A pseudospin-7/2 Bose gas with collision energies 2, 0, 4, 1: bounds for all particle numbers

N bosons share the 8 states of a pseudospin f = 7/2, such as the lowest Landau level of a sphere with 7 vortices. With n_F the number of pairs of total spin F = 1, 3, 5, 7,
H = 2 n₁ + 4 n₅ + n₇.
Bound the ground-state energy E_N for every N, and the energy per pair e = lim 2E_N/N².

Bounds are rounded outwards (lower ones down, upper ones up). Gaps and percentages come from the printed numbers.

The energy per pair is linear in the fractions x_F of pairs with each F, and any condensate bounds it from above. In one Zeeman state the x_F are squared Clebsch–Gordan coefficients, and the energies are about 1 for |7/2⟩, 2.385 for |5/2⟩, 1.466 for |3/2⟩ and 1.668 for |1/2⟩. The lowest has x = (0, 0, 0, 1). Among all superpositions of two Zeeman states, the following have the two lowest interior minima. The state √p |5/2⟩ + √(1 − p) |1/2⟩ has (31/13) p² + (5009/3003) (1 − p)² + (508/429) p(1 − p), which is 121507/96096 ≤ 1.265 at p = 3/8. The state √p |3/2⟩ + √(1 − p) |−1/2⟩ has (629/429) p² + (5009/3003) (1 − p)² + (7274/3003) p(1 − p), which is at most 1.375 at p = 0.642. A search over all 8 amplitudes finds nothing below the best of these, so e ≤ 1.000, with x ≈ (0, 0, 0, 1.000).

For k = 1, …, 7, the rank-k multipole's square, N + 2 Σ R_k(F) n_F with the 6j symbol R_k(F) = 8{7/2 7/2 F; 7/2 7/2 k}, isn't negative. So G_k = Σ R_k(F) x_F ≥ −1/(N − 1), which tends to 0. Minimizing over the x_F under such conditions bounds e from below. Start from e ≥ 0 at x₃ = 1, and each time impose the violated one that gains most.
1. G₄ = (253 x₁ − 303 x₃ + 309 x₅ + 49 x₇)/693 is −0.437 there. Imposing G₄ ≥ 0 gives e ≥ 0.860, at x₃ = 49/352 and x₇ = 303/352. In its place, G₁ (which was −0.62) would give 0.443 and G₅ (which was −0.013) would give 0.138.
All 7 now hold. As Σ x_F = 1,
2 x₁ + 4 x₅ + x₇ = 303/352 + (63/32) G₄ + (37/88) x₁ + (199/88) x₅,
so for every N, (303/352) N(N − 1) − (63/32) N ≤ 2E_N ≤ N(N − 1).

Unrounded, the best condensate has G₁ ≈ 0.78, G₂ ≈ 0.47, G₃ ≈ 0.21, G₄ ≈ 0.071, G₅ ≈ 0.016, G₆ ≈ 0.0023, G₇ ≈ 0.00016. Its excess of 0.14 over 0.86 comes from the certificate's terms (multiplier times value in the unrounded state), led by (63/32)·0.0707 for G₄ (99%). The other 1% is rounding.

Any q of the bosons have at least the q-particle ground energy, so that energy per pair also bounds e. It can be taken for the plain H, or after subtracting the best multiples of the G_k.
q | levels | e ≥, plain | e ≥, with G_k | gap | time
2 | 4 | 0.000 | 0.860 | 17% | <1 ms
3 | 10 | 0.616 | 0.902 | 12% | 40 ms
4 | 24 | 0.828 | 0.917 | 10% | 80 ms
6 | 94 | 0.937 | 0.949 | 6.3% | 0.1 s
8 | 289 | 0.972 | 0.972 | 3.5% | 0.1 s
Gaps are shares of 65/36 − 1.000, the gain over the mean pair energy. So 0.972 ≤ e ≤ 1.000, with the lower bound from the row q = 8, whose own certificate isn't printed.

At finite N, the bounds on E_N are:
N | ≥ (same certificate) | ≥ (linear program at this N) | ≤ (diagonalization) | ≤ (condensate)
6 | 7.0 | 7.0 | 14.1 | 15.0
8 | 16.2 | 16.2 | 27.3 | 28.0
9 | 22.1 | 22.1 | 35.4 | 36.0
12 | 45.0 | 45.0 | 65.7 | 66.0
16 | 87.5 | 87.5 | 120.0 | 120.0